Lowest level of a quantum-well structure with 100 meV barriers

In this cross-section the outer rectangles reach to infinity. The inner columns are 4, 3 and 5 nm wide, and the inner rows, from the top, 8 and 3 nm high.

  1   [2]   3   [4]   5
 [6]  [7]  [8]  [9]  10
 11  [12]  13  [14] [15]
 16  [17]  18   19   20

Brackets mark the well material, with V = 0 and effective mass m = 0.06. Elsewhere V = 100 meV and m = 0.067. Bound the lowest level E of −∇·c∇ + V in the plane, where c = (38.1/m) meV·nm², and its binding energy below the continuum of the quantum wells. Where is the coarse lower bound's slack?

Bounds, including those on the binding energy, are rounded outwards (lower ones down, upper ones up). Gaps and binding energies come from the printed bounds.

In meV and nm, c = 635.0 in the well and 568.7 outside. Motion along any one column or row costs at least that line's one-dimensional lowest level ε.

line | well widths | ε ≥
column 1, 6, 11, 16 | 8 nm | 33.8
column 2, 7, 12, 17 | unbounded | 0
column 3, 8, 13, 18 | 8 nm | 33.8
column 4, 9, 14, 19 | unbounded | 0
column 5, 10, 15, 20 | 3 nm | 73.9
row 1, 2, 3, 4, 5 | 4 nm and 5 nm | 45.5
row 6, 7, 8, 9, 10 | unbounded | 0
row 11, 12, 13, 14, 15 | 4 nm and unbounded | 0
row 16, 17, 18, 19, 20 | 4 nm | 62.8

The outermost lines put the continuum's edge between 33.8493 and 33.8494. With ε as the potential along the other axis, and the smaller c throughout, the adiabatic bound is E ≥ 23.3 by columns and 17.3 by rows. Hard walls around an 8 nm strip give E ≤ 635.0×π²/64 ≤ 98.0, too high to show binding.

Hersch's method gives each shared border its own number p, and adds p∫ψ² over that border to the energy on one side and −p∫ψ² on the other, which changes nothing in total. Each rectangle then separates into intervals with these Robin coefficients at their ends (c∂ψ/∂n + pψ = 0), and E is at least the lowest rectangle's level. The table gives each interval's two coefficients and its ground state, with rounded constants and coordinates measured within the rectangle, and adds up the exact levels, each rounded down.

rectangle | x ends: ground state | y ends: ground state | level ≥
1 | (open, −92): exp(0.162x) | (−176, open): exp(−0.310y) | 100 − 14.9 − 54.5 = 30.6
2 | (92, 90): cos(0.256x − 0.52) | (−84, open): exp(−0.132y) | 41.4 − 11.2 = 30.2
3 | (−90, −52): cosh(0.300(3−x) − 0.31) | (−102, open): exp(−0.179y) | 100 − 51.3 − 18.3 = 30.4
4 | (52, 196): cos(0.245x − 0.32) | (−70, open): exp(−0.110y) | 38.0 − 7.8 = 30.2
5 | (−196, open): exp(−0.345x) | (−36, open): exp(−0.0633y) | 100 − 67.6 − 2.3 = 30.1
6 | (open, −36): exp(0.0567x) | (184, 176): cos(0.225y − 0.91) | −2.1 + 32.1 = 30.0
7 | (36, 14): cos(0.138x − 0.39) | (88, 84): cos(0.169y − 0.69) | 12.0 + 18.1 = 30.1
8 | (−14, 40): cos(0.109x + 0.20) | (132, 102): cos(0.191y − 0.83) | 7.4 + 23.1 = 30.5
9 | (−40, 200): sin(0.146(5−x) + 0.43) | (86, 70): cos(0.162y − 0.70) | 13.5 + 16.6 = 30.1
10 | (−200, open): exp(−0.352x) | (−20, 36): sin(0.0346(8−y) + 0.50) | 100 − 70.4 + 0.6 = 30.2
11 | (open, −64): exp(0.113x) | (156, −184): cosh(0.332y + 1.2) | 100 − 7.3 − 62.8 = 29.9
12 | (64, 88): cos(0.235x − 0.41) | (126, −88): sinh(0.0844y + 0.45) | 34.9 − 4.6 = 30.3
13 | (−88, −10): cosh(0.256(3−x) − 0.069) | (122, −132): cosh(0.238y + 1.5) | 100 − 37.4 − 32.3 = 30.3
14 | (10, 126): cos(0.183x − 0.086) | (200, −86): sin(0.121y + 0.37) | 21.1 + 9.2 = 30.3
15 | (−126, open): exp(−0.198x) | (184, 20): cos(0.295y − 0.78) | −25.1 + 55.0 = 29.9
16 | (open, −124): exp(0.218x) | (open, −156): exp(0.274y) | 100 − 27.1 − 42.8 = 30.1
17 | (124, 126): cos(0.295x − 0.59) | (open, −126): exp(0.198y) | 55.0 − 25.1 = 29.9
18 | (−126, 42): cosh(0.276(3−x) + 0.27) | (open, −122): exp(0.215y) | 100 − 43.5 − 26.2 = 30.3
19 | (−42, 76): sin(0.0436(5−x) + 0.32) | (open, −200): exp(0.352y) | 100 + 1.0 − 70.4 = 30.6
20 | (−76, open): exp(−0.134x) | (open, −184): exp(0.324y) | 100 − 10.2 − 59.6 = 30.2

Hence E ≥ 29.9, set by rectangles 11, 15 and 17. Subdividing tightens this. Each row below uses the optimal p on its grid for the lower bound, and Rayleigh–Ritz with piecewise biquadratic functions for the upper one. Those end in exponential tails.

parts per inner side | per open side | numbers p | lower | upper | gap/binding | time
1 | 1 | 31 | 30.24 | 32.26 | 67% | 8 ms
2 | 2 | 142 | 30.70 | 31.20 | 17% | 30 ms
4 | 4 | 604 | 30.820 | 30.878 | 1.9% | 60 ms
8 | 8 | 2488 | 30.845 | 30.856 | 0.37% | 0.2 s
16 | 17 | 10676 | 30.8522 | 30.8547 | 0.083% | 1.1 s

It binds by 2.9946 to 2.9972 meV (the table divides by the first), where the adiabatic bound allows 10.6 and the certificate 4.0.

With undivided rectangles, the best p makes all 20 levels equal, and their Lagrange multipliers act as probabilities. On the best trial state the 20 inequalities have a total slack of 30.8547 − 30.24 ≈ 0.61. The shares, uncertified, are:

rectangle | multiplier | trial probability | slack
6 | 33.7% | 32.3% | 11.8%
7 | 16.4% | 17.7% | 4.4%
8 | 11.1% | 11.5% | 2.0%
9 | 9.7% | 10.3% | 3.4%
2 | 5.5% | 4.7% | 9.9%
4 | 4.2% | 3.9% | 5.6%
1 | 3.5% | 3.7% | 31.2%
11 | 2.8% | 2.8% | 9.1%
12 | 2.8% | 2.7% | 3.6%
3 | 2.7% | 2.7% | 3.2%
14 | 1.5% | 1.6% | 1.7%
13 | 1.3% | 1.4% | 0.9%
17 | 1.3% | 1.2% | 0.5%
10 | 1.0% | 1.1% | 2.8%
16 | 0.6% | 0.7% | 5.6%
5 | 0.6% | 0.5% | 1.0%
18 | 0.5% | 0.4% | 1.2%
19 | 0.3% | 0.4% | 0.7%
15 | 0.4% | 0.3% | 1.1%
20 | 0.1% | 0.1% | 0.3%